Ising model on the fluorite lattice, with J₁, Y and h

The infinite fluorite lattice has sites (0,0,0) of type A and (1,1,−1), (1,1,1) of type B, repeated with periods (2,2,0), (2,0,2) and (0,2,2), with metric R² = x² + y² + z². Each site has a spin σ = ±1, and H = Σ J σᵢσⱼ + Σ Y σᵢσⱼσₖσₗ − Σ h σᵢ, counting each pair once, with couplings labelled by symmetry class. Y acts on every image of the rhombus (1,1,−1), (0,0,0), (2,2,0), (1,1,1) (2 per site).

class | R² | example | pairs per site
1 | 3 | (0,0,0) to (1,1,1), A–B | 8/3

Bound the ground-state energy per site, E₀, for (J₁, Y, h) = (5, 2, 28), (3, 1, 22) and (3, 1, 1).

With spatial averages M = ⟨σ⟩, C = ⟨σᵢσⱼ⟩ and U = ⟨σᵢσⱼσₖσₗ⟩, the energy per site is E = (8/3)J₁C₁ + 2YU − (1/3)hM_A − (2/3)hM_B. An inequality that holds in every state of a small cluster can be averaged over all the cluster's symmetry images. That makes it a linear constraint on these moments in any configuration, periodic or not. Below, a, b, c, … are the values on a cluster's sites, in order, and brackets give the classes of their pairs. Each step adds a constraint that the last optimum violates, and minimizes E again. The steps were picked from a wider search, with the final certificate known.

For (5, 2, 28), E = −(28/3)M_A − (56/3)M_B + (40/3)C₁ + 4U. Term by term, E ≥ −136/3 at the moments (M_A, M_B, C₁, U) = (1, 1, −1, −1).
On the pair a (0,0,0), b (1,1,1) [types AB; in class 1], L₁ = ⟨(1−a)(1−b)⟩ = 1 − M_A − M_B + C₁ ≥ 0. It was −2 at the last optimum; now linear programming gives E ≥ −80/3 at (−1, 1, −1, −1).
On the rhombus a (1,1,−1), b (0,0,0), c (2,2,0), d (1,1,1) [types BAAB], add these lines, whose means follow the arrows:
  ab + ac + bd + cd → 4C₁
  2abcd → 2U
Over 2⁴ states the least sum is −2, so L₂ = 1 + 2C₁ + U ≥ 0. It was −2; now E ≥ −68/3 at (0, 1, 0, −1).
On a (0,0,0), b (2,2,0), c (1,−1,1), d (1,1,1), e (2,0,2) [types AABBA], add:
  −(a + e) − 2b → −4M_A
  −6(c + d) → −12M_B
  2bd + ad + de → 4C₁
  2(ab + be) − 4ae → 0, in a further class 3′, with R² = 8
  6acde → 6U
Over 2⁵ states the least sum is −14, so L₃ = 7 − 2M_A − 6M_B + 2C₁ + 3U ≥ 0. It was −2; now E ≥ −64/3 at (−1/3, 1, −1/3, −1/3).
On a (1,1,−1), b (0,0,0), c (2,2,0), d (1,−1,1), e (−1,1,1), f (1,1,1), g (2,0,2), k (0,2,2) [types BAABBBAA], add:
  2(c + g + k) → 6M_A
  −6(a + d + e + f) → −24M_B
  3bf + cf + fg + fk → 6C₁
  3(cg + ck + gk) − 3(bc + bg + bk) → 0, in class 3′
  6(abcf + bdfg + befk) → 18U
Over 2⁸ states the least sum is −30, so L₄ = 5 + M_A − 4M_B + C₁ + 3U ≥ 0. It was −2/3; now E ≥ −62/3 at (−1/2, 1, −1/2, 0).
The certificate is E + 62/3 = (31/3)L₁ + L₂ + L₄ + (13/3)(1 − M_B), in which no term is negative. From above, a search of periodic cells suggests σ = −1 only at (0,0,0), (2,2,0), (0,2,2), with periods (4,0,0), (0,4,0), (0,0,4) (12-site cell). Per cell 24 of 32 pairs are antiparallel, which matches the optimum, so E₀ = −62/3.
Relative to the ordering energy (a uniformly random configuration’s energy minus this one’s), 62/3, the gap went 119%, 29%, 9.7%, 3.2%, 0, and dropping one constraint reopens it to 81% (L₁), 3.2% (L₂) or 3.2% (L₄). The simpler choice of σ = −1 only where y ≡ 0 mod 4 (6-site cell) has moments (0, 1, 0, −1/3), so the certificate's nonzero term is L₂ = 2/3, and it lies 2/3 above the lower bound.

For (3, 1, 22), E = −(22/3)M_A − (44/3)M_B + 8C₁ + 2U. With L₁ to L₄, E ≥ −46/3 at (0, 1, 0, −1/3).
The certificate is E + 46/3 = 7L₁ + (1/3)L₃ + (1/3)L₄ + (13/3)(1 − M_B). Take σ = −1 only where y ≡ 0 mod 4 (6-site cell). Per cell 8 of 16 pairs are antiparallel, which matches the optimum, so E₀ = −46/3.
Relative to the ordering energy, 46/3, dropping one constraint reopens the gap to 83% (L₁), 4.3% (L₃) or 1.4% (L₄). For general couplings the multipliers are (24J₁ − 8Y − h)/6 on L₁, (4Y + h − 8J₁)/6 on L₃, (8J₁ − h)/6 on L₄ and (3h − 8J₁ − 16Y)/6 on (1 − M_B). Varying h alone, the proof holds for 20 ≤ h ≤ 24. Below 20 the structure is beaten by σ = −1 only at (0,0,0), (2,2,0), (0,2,2), with periods (4,0,0), (0,4,0), (0,0,4) (12-site cell), with moments (−1/2, 1, −1/2, 0).

For (3, 1, 1), E = −(1/3)M_A − (2/3)M_B + 8C₁ + 2U. With L₁ to L₄, E ≥ −19/3 at (−1, 1, −1, 1).
The certificate is E + 19/3 = (1/3)L₁ + 2L₂ + (1/3)(1 − M_B) + (11/3)(1 + C₁). Take σ = −1 on type A and σ = +1 on type B. Per cell 8 of 8 pairs are antiparallel, which matches the optimum, so E₀ = −19/3.
Relative to the ordering energy, 19/3, dropping one constraint reopens the gap to 11% (L₁) or 59% (L₂). As M_A = −1 − L₁ + (1 − M_B) + (1 + C₁), and M_A ≥ −1 always, any configuration within ε of E₀ has −1 ≤ M_A ≤ −1 + 3ε.

The searches whose results were kept took 0.6 s.